The anatomy of a DQG certificate for CH₃SeH, (12e, 11o)

The model geometry is Cs, with these bond lengths in Å: C–Se 1.95; C–H1, C–H3 1.09; C–H2 1.09; Se–H4 1.47. Angles: H2–C–Se 106°, H1–C–Se 111°, H4–Se–C 95°. Dihedrals: H1–C–Se–H4 62°, H2–C–Se–H4 180°. H is the Coulomb Hamiltonian of 12 electrons in the 11 natural orbitals of a ¹A′ CASSCF/cc-pVDZ solution, with 16 inner orbitals (12 a′, 4 a″) kept full. This finite model is defined by its integrals in double precision, and its lower bounds say nothing about the continuum.

Orbitals (Cs labels; main atomic weights):
1 (a″): Se 4p
2 (a′): σ(C–H); C 2s 47%, H1/H3 1s 29%
3 (a′): σ(C–H2); C 2p 48%, H2 1s 23%
4 (a″): σ(C–H1, C–H3); C 2p 55%, H1/H3 1s 43%
5 (a′): σ(C–Se, Se–H4); Se 4p 48%, H4 1s 21%, C 2p 20%
6 (a′): σ(C–Se, Se–H4); Se 4p 44%, C 2p 30%
7 (a′): σ*(C–Se); Se 4p 45%, C 2p 30%
8 (a′): σ*(Se–H4); H4 1s 46%, Se 4p 37%
9 (a′): σ*(C–H2); C 2p 37%, H2 1s 33%, non-valence 11%
10 (a″): σ*(C–H1, C–H3); H1/H3 1s 52%, C 2p 37%, non-valence 11%
11 (a′): σ*(C–H); H1/H3 1s 33%, C 2s 31%, H2 1s 18%

The determinant Φ with occupations |22222200000⟩ lies at −2440.0019 hartree. E is H's lowest singlet eigenvalue, in millihartree (mEh) from there, and −E will be called the correlation energy. Which spin and symmetry blocks of the D, Q and G conditions carry the lower bound, and which squares hold its slack?

Energy bounds are rounded outwards (lower ones down, upper ones up). The gaps and percentages that follow come from the printed numbers, except the channels' shares in Φ and Ψ, which are rounded to add up to 100%.

⟨H⟩ is linear in the one- and two-electron density matrices (the moments), so its minimum under conditions that every state obeys is a lower bound, here certified in interval arithmetic. The minimizing moments are called the optimum. With annihilators a, occupations n = a†a and their total N, ⟨B†B⟩ ≥ 0 for any linear combination B of monomials aa (D), a†a† (Q) or a†a (G). The moments are spin-invariant, and obey the sum rules ⟨X(N − 12)⟩ = ⟨XS_z⟩ = 0 for X = 1 or a†a. So the 12 electrons form 21 singlet and 45 triplet pairs, and the 10 holes 15 and 30. The singlet operators are P(p,q) = (a_p↑a_q↓ + a_q↑a_p↓)/√2, P(p,p) = a_p↑a_p↓ and C(p,q) = (a†_p↑a_q↑ + a†_p↓a_q↓)/√2, and the triplets are represented by R(p,q) = a_p↑a_q↑ and M(p,q) = a†_p↑a_q↓. Each condition thus splits into a singlet and a triplet channel, which are matrices with a row for each operator.

Full CI (30,744 ¹A′ functions) gives a state Ψ with the leading weights |22222200000⟩ 0.940, |22222020000⟩ 0.0054, |21212200011⟩ 0.0039, |22202200020⟩ 0.0038, |22221102000⟩ 0.0037, |22220202000⟩ 0.0035 and occupations 1.999, 1.983, 1.978, 1.977, 1.973, 1.967, 0.031, 0.029, 0.022, 0.021, 0.020. Ψ proves E ≤ −104.99 and is numerically exact, so a lower bound's gap to that is its own slack. DQG gives E ≥ −120.21 in 4.2 s, a gap of 15.22 mEh, or 14% of the correlation energy.

The multipliers found write H − L = Σ w B†B, with L the bound and w ≥ 0 in mEh, up to the sum rules and the spin average. So in Φ the squares add up to −L = 120.21 mEh. These are the largest, with the leading terms of each normalized B (all such details are uncertified).
block | terms of B that annihilate Φ | its other terms | w | ⟨B†B⟩ in Φ | product
G singlet A′ | 0.35 C(2,11) + 0.31 C(4,10) + 0.31 C(6,7) + … | 0.23 C(2,2) − 0.22 C(1,1) + 0.17 C(4,4) − 0.14 C(5,5) − 0.12 C(6,6) + … | 1740 | 0.023 | 40.0
G singlet A′ | 0.44 C(3,9) + 0.35 C(2,11) + 0.31 C(4,10) + … | −0.17 C(3,3) + 0.15 C(6,6) − 0.14 C(2,2) + 0.13 C(1,1) + 0.12 C(5,5) + … | 934 | 0.013 | 12.1
G triplet A′ | 0.53 M(4,10) + 0.53 M(2,11) + 0.45 M(3,9) + … | −0.07 M(10,4) − 0.06 M(9,3) − 0.05 M(11,2) − 0.04 M(7,6) + 0.03 M(9,5) + … | 664 | 0.016 | 10.6
G singlet A′ | 0.62 C(5,8) + 0.50 C(6,8) + 0.35 C(3,8) + … | 0.08 C(8,5) + 0.06 C(8,6) + 0.05 C(7,6) + 0.04 C(5,5) + 0.04 C(8,3) + … | 454 | 0.015 | 6.81
That is 58% of the sum.

In Ψ they add up to the gap, and the bound would be exact if every B annihilated Ψ. These are the largest there.
block | terms of B that annihilate Φ | its other terms | w | ⟨B†B⟩ in Ψ | product
G singlet A′ | 0.47 C(6,7) − 0.40 C(2,11) + 0.35 C(2,7) + … | 0.14 C(6,6) − 0.14 C(2,2) − 0.05 C(4,4) + 0.04 C(7,6) + 0.04 C(5,5) + … | 502 | 0.0017 | 0.853
G singlet A′ | 0.48 C(4,10) − 0.43 C(3,9) + 0.34 C(2,9) + … | 0.16 C(4,4) − 0.15 C(3,3) + 0.03 C(9,2) + 0.03 C(9,6) + … | 230 | 0.0030 | 0.690
G singlet A″ | 0.47 C(4,9) + 0.36 C(3,10) − 0.35 C(5,10) + … | 0.03 C(10,2) − 0.02 C(10,5) + 0.02 C(10,6) + 0.02 C(9,4) + 0.01 C(10,3) + … | 227 | 0.0028 | 0.636
G singlet A″ | 0.51 C(2,4) + 0.42 C(11,10) + 0.34 C(10,11) + … | −0.01 C(11,4) + 0.01 C(9,4) + … | 917 | 0.00067 | 0.614
That is 18% of the sum.

Each channel's share of those two sums, over all its squares before rounding, and the bound without it:
channel | rows | in Φ | in Ψ | E ≥ without it | factor on the gap
D singlet | 66 | 7% | 5% | −122.90 | ×1.18
D triplet | 55 | < 1% | 1% | −120.27 | ×1.00
Q singlet | 66 | 8% | 8% | −124.40 | ×1.28
Q triplet | 55 | < 1% | 4% | −120.51 | ×1.02
G singlet | 121 | 64% | 64% | −876 | ×50.7
G triplet | 121 | 21% | 18% | −133.1 | ×1.85

Without the G singlet, the optimum violates G, for example on orbitals 1 [Se 4p], 8 [σ*(Se–H4)], 10 [σ*(C–H1, C–H3)] and 11 [σ*(C–H)]. Take B₁ = a†₈↑a₁₀↑ and B₂ = a†₁↑a₁₁↑.
rounded mean of | Ψ | optimum
B₁†B₁ = (1−n₈↑)n₁₀↑ = n₁₀↑ − n₈↑n₁₀↑ | 0.010 | 0.072
B₂†B₂ = (1−n₁↑)n₁₁↑ = n₁₁↑ − n₁↑n₁₁↑ | 0.000 | 0.068
B₁†B₂ = a†₁₀↑a₈↑a†₁↑a₁₁↑ = −a†₁↑a†₁₀↑a₁₁↑a₈↑ | 0.000 | −0.110
In the last column the cross term's size exceeds the Cauchy–Schwarz limit √(0.072×0.068) = 0.070. For B = B₁ + B₂, ⟨B†B⟩ = 0.072 + 0.068 − 2×0.110 = −0.080, against 0.010 in Ψ.

Without the G triplet, the optimum violates G, for example on orbital 8 [σ*(Se–H4)]. For B = a†₈↑a₈↓, B†B = (1−n₈↑)n₈↓ = n₈↓ − n₈↑n₈↓ has the mean 0.002 in Ψ, but −0.004 in that optimum.

Without the Q singlet, the optimum violates Q, for example on orbitals 6 [σ(C–Se, Se–H4)] and 7 [σ*(C–Se)]. Take B₁ = a†₇↑a†₇↓ and B₂ = a†₆↑a†₆↓.
rounded mean of | Ψ | optimum
B₁†B₁ = (1−n₇↑)(1−n₇↓) = 1 − n₇↑ − n₇↓ + n₇↑n₇↓ | 0.9793 | 0.9784
B₂†B₂ = (1−n₆↑)(1−n₆↓) = 1 − n₆↑ − n₆↓ + n₆↑n₆↓ | 0.0082 | 0.0070
B₁†B₂ = a₇↓a₇↑a†₆↑a†₆↓ = a†₆↑a†₆↓a₇↓a₇↑ | −0.0743 | −0.0939
In the last column the cross term's size exceeds the Cauchy–Schwarz limit √(0.9784×0.0070) = 0.0828. For B = B₁ + 9B₂, ⟨B†B⟩ = 0.9784 + 81×0.0070 − 18×0.0939 = −0.1448, against 0.3061 in Ψ.

Without the D singlet, the optimum violates D, for example on orbitals 6 [σ(C–Se, Se–H4)], 7 [σ*(C–Se)] and 8 [σ*(Se–H4)]. Take B₁ = a₆↓a₆↑, B₂ = a₈↓a₈↑ and B₃ = a₇↓a₇↑.
rounded mean of | Ψ | optimum
B₁†B₁ = n₆↑n₆↓ | 0.9754 | 0.9785
B₂†B₂ = n₈↑n₈↓ | 0.0127 | 0.0139
B₃†B₃ = n₇↑n₇↓ | 0.0105 | 0.0118
B₁†B₂ = a†₆↑a†₆↓a₈↓a₈↑ | −0.0463 | −0.0624
B₁†B₃ = a†₆↑a†₆↓a₇↓a₇↑ | −0.0743 | −0.0901
B₂†B₃ = a†₈↑a†₈↓a₇↓a₇↑ | 0.0024 | −0.0033
For B = B₁ + 4B₂ + 6B₃, the last column gives ⟨B†B⟩ = 0.9785 + 16×0.0139 + 36×0.0118 − 8×0.0624 − 12×0.0901 − 48×0.0033 = −0.1131, against 0.4098 in Ψ.

Dropping a single symmetry block of G gives these lower bounds, and factors on the gap.
symmetry | rows | singlet | triplet
A′ | 73 | −858 (×49.5) | −132.6 (×1.81)
A″ | 48 | −130.2 (×1.66) | −120.84 (×1.04)